A band-filling lower bound for the Hubbard model on the Shastry–Sutherland lattice at n = 1

Spin-½ electrons move on an infinite two-dimensional lattice with sites A, B, C and D in each cell. Each cell's bonds, with the far end's cell offset in brackets, are of two types:
  α (sides): A–B, A–C, B–D, C–D, B–A(1,0), D–C(1,0), C–A(0,1), D–B(0,1), with t = 1
  β (dimers): A–D, B–C(1,−1), with t = 1.4
Each site has five bonds.

  H = −Σ_bonds t T_ij + Σ_sites U d_i,

with T_ij = Σ_σ (c†_iσ c_jσ + h.c.), n_i = n_i↑ + n_i↓ and d_i = n_i↑ n_i↓. Here U = 8. There is n = 1 electron per site, and e is the ground-state energy per site. How well does Pauli's principle for the Hubbard operators bound e?

Bounds are rounded outwards (lower ones down, upper ones up). Gaps and percentages come from the printed numbers.

All sites are equivalent, so a ground state averaged over lattice symmetries and spin rotations has ⟨n_iσ⟩ = 1/2. Split c_σ into ξ_σ = c_σ(1 − n_−σ) and η_σ = c_σ n_−σ. Their mean anticommutators are 1/2 and 1/2, with no cross term. On a site Σ_σ η†η = 2d and ξ†η = 0, so for any μ and λ, H − μN is a quadratic form in (ξ, η). Each level ε of the hopping matrix gives it the block [[ε − μ, ε − λ], [ε − λ, ε − μ + 4]]. Since 0 ≤ A†A ≤ {A, A†} for any sum A of these operators, the matching block of occupations lies between 0 and diag(1/2, 1/2). Its least energy f is the sum of the negative eigenvalues of that diagonal matrix times the form's block. They solve E² − τE + D = 0, with τ the product's trace and D its determinant. With both spins,
  e ≥ μ + 2 avg f(ε),
where avg is the mean over the levels.

At wave vector k the levels solve ε⁴ − (11.92 + 4 cos k₁ + 4 cos k₂)ε² + (11.2 + 11.2 cos k₁ + 11.2 cos k₂ + 5.6 cos(k₁ + k₂) + 5.6 cos(k₁ − k₂))ε + 7.8416 − 7.84 cos k₁ − 7.84 cos k₂ + 2 cos 2k₁ − 11.84 cos(k₁ + k₂) − 11.84 cos(k₁ − k₂) + 2 cos 2k₂ = 0. Let w sum the products of t over the walks of j steps from A to each site. By j:
    1: 1.4 on D; 1 on B(−1,0), C(0,−1), B, C. Σw² = 5.96.
    2: 5.96 on A; 2 on D(−1,−1), D(−1,0), D(0,−1), D; 1.4 on B(−1,0), B(−1,1), C(0,−1), B, C, B(0,1), C(1,−1), C(1,0); 1 on A(−1,0), A(0,−1), A(0,1), A(1,0). Σw² = 71.2016.
    3: 13.944 on D; 12.92 on 4 sites; 8.4 on A; 5.6 on D(−1,0), D(0,−1); 4.96 on 4 sites; 4.2 on 4 sites; 3 on 4 sites; 2.8 on 5 sites; 1.4 on 4 sites; 1 on 4 sites. Σw² ≈ 1251.4.
    4: 71.2016 on A; 47.52 on D; 39.68 on D(−1,0), D(0,−1); 39.088 on 4 sites; 35.76 on D(−1,−1); 30.688 on 4 sites; 27.76 on 4 sites; 11.84 on D(0,1), D(1,0); 11.2 on 4 sites; 9.92 on 4 sites; 8.4 on 4 sites; 7.92 on D(−1,1), D(1,−1); 5.6 on 4 sites; 4 on 4 sites; 3.92 on D(1,1); 2.8 on 8 sites; 1 on 4 sites. Σw² ≈ 26572.
The moment M_j = avg ε^j is (−1)^j w at the start, and M_2j = Σw². These and longer walks give M_1 = 0, M_2 = 5.96, M_3 = −8.4, M_4 = 71.2016, M_5 = −222.88, M_6 ≈ 1251.4, M_7 ≈ −5240.4 and M_8 ≈ 26572. Numbers marked ≈ are rounded from exact fractions, which the later steps use.

A site's |t| add up to 5.4, so x = ε/5.4 lies in [−1, 1], and any polynomial p(x) ≤ f there gives a bound. It suffices that p ≤ 0, p ≤ τ and p² − τp + D ≥ 0, which exact root isolation confirms. The mean of x^j is M_j/5.4^j, shown rounded where it is long.
  μ = 2, λ = 0: τ = ε, D = −1, p = −2.312x² + 2.7x − 1.106, and 2 + 2(−1.106 − 2.312 × 149/729) gives e ≥ −1.1571.
  μ = 2, λ = 0.4: τ = ε, D = 0.2ε − 1.04, p = 0.443x⁴ − 0.644x³ − 2.614x² + 3.168x − 1.073, and 2 + 2(−1.073 − 2.614 × 149/729 − 0.644 × (−0.053346) + 0.443 × 0.083736) gives e ≥ −1.0717.
  μ = 2.4, λ = 0.3: τ = ε − 0.4, D = −0.05ε − 0.9825, p = −0.95x⁶ + 0.297x⁵ + 2.198x⁴ − 0.478x³ − 3.137x² + 3.05x − 1.229, and 2.4 + 2(−1.229 − 3.137 × 149/729 − 0.478 × (−0.053346) + 2.198 × 0.083736 + 0.297 × (−0.048540) − 0.95 × 0.050471) gives e ≥ −1.0460.
For the last, with each entry rounded from its exact value:
ε | τ | D | roots | f | p
−5.4 | −5.800 | −0.713 | −5.920, 0.120 | −5.920 | −5.987
−4.05 | −4.450 | −0.780 | −4.619, 0.169 | −4.619 | −4.624
−2.7 | −3.100 | −0.848 | −3.353, 0.253 | −3.353 | −3.365
−1.35 | −1.750 | −0.915 | −2.171, 0.421 | −2.171 | −2.172
0 | −0.400 | −0.983 | −1.211, 0.811 | −1.211 | −1.229
1.35 | 0.950 | −1.050 | −0.654, 1.604 | −0.654 | −0.661
2.7 | 2.300 | −1.118 | −0.412, 2.712 | −0.412 | −0.416
4.05 | 3.650 | −1.185 | −0.300, 3.950 | −0.300 | −0.311
5.4 | 5.000 | −1.253 | −0.239, 5.239 | −0.239 | −0.249

Upper bounds come from trial states. Uncorrelated sites, filled at random so as to minimize just the on-site terms, have energy 0. A Hartree–Fock state in a tripled cell (local spins up to 0.43, hardly any net spin) gives e ≤ −0.5332. Separate strips holding 13/15 of the bonds, in matrix-product states of bond dimension 120, give e ≤ −0.6602. A gap is the distance from a lower bound to −0.6602, relative to the energy 0.6602 gained over the uncorrelated sites.

Higher degrees use longer walks:
highest degree allowed | μ | λ | lower bound | gap | seconds
2 | 2 | 0 | −1.1571 | 75% | 0.3
4 | 2 | 0.4 | −1.0717 | 62% | 0.2
6 | 2.4 | 0.3 | −1.0460 | 58% | 0.3
8 | 2.59 | 0.36 | −1.0342 | 57% | 0.4
12 | 2.52 | 0.36 | −1.0333 | 57% | 0.6
16 | 2.54 | 0.36 | −1.0332 | 56% | 0.9
24 | 2.48 | 0.36 | −1.0332 | 56% | 3

Bounding the two parts of H separately gives −2.1052 for the free band (at degree 24) and 0 for the on-site term, a gap of 219%. The table's last row closes 74% of that. With λ = μ, so that no multiple of ξ†η = 0 is added to H − μ Σ c†c, degree 24 gives −1.4227 in place of −1.0332.

Anderson's bound instead spreads one cell of H − μN over equivalent terms of an operator h on the sites A00 B00 C00 D00 B01 C10, numbered from 1, and takes its lowest level over all particle numbers. Sites are named by position, so B10 is site B of cell (1,0). The best weights, at μ = 4.69, round to
  h = −2.01(T_12 + T_13)/2 − 3.79(T_24 + T_34)/2 − 2.2(T_45 + T_46)/2 − 2.51 T_14 − 0.29 T_56 + 7.09 d_1 + 5.42(d_2 + d_3)/2 + 16.66 d_4 + 2.83(d_5 + d_6)/2 − 4.7 n_1 − 2.89(n_2 + n_3)/2 − 9.47 n_4 − 1.7(n_5 + n_6)/2.
With 0, 1, 2, … electrons the lowest levels are about 0.00, −11.64, −18.71, −20.27, −21.56, −22.63, −22.738, −22.59, −21.83, −20.72, −17.96, −14.55, −5.52. The proved minimum gives e ≥ [−22.7384 + 4.69 × 4]/4 = −0.9946. A separate certificate, not shown, has less rounded coefficients, and its own minimum over all particle numbers gives −0.9944.
Below, U varies, and new upper bounds are from mean-field states.
U | separate parts | degree 24 | cluster | upper bound
2 | −2.1052 | −1.7000 | −1.9808 | −1.5971
4 | −2.1052 | −1.4130 | −1.5860 | −1.0971
8 | −2.1052 | −1.0332 | −0.9944 | −0.6602
16 | −2.1052 | −0.6475 | −0.4742 | −0.2756
32 | −2.1052 | −0.3570 | −0.2193 | −0.1391
The cluster beats the degree-24 bound at U = 8, 16 and 32.

Result: −0.9944 ≤ e ≤ −0.6602, a gap of 51%. The lower bound comes from the separate certificate for the cluster. The best mean-field energy found, −0.5332, is too high by 0.1270 to 0.4612.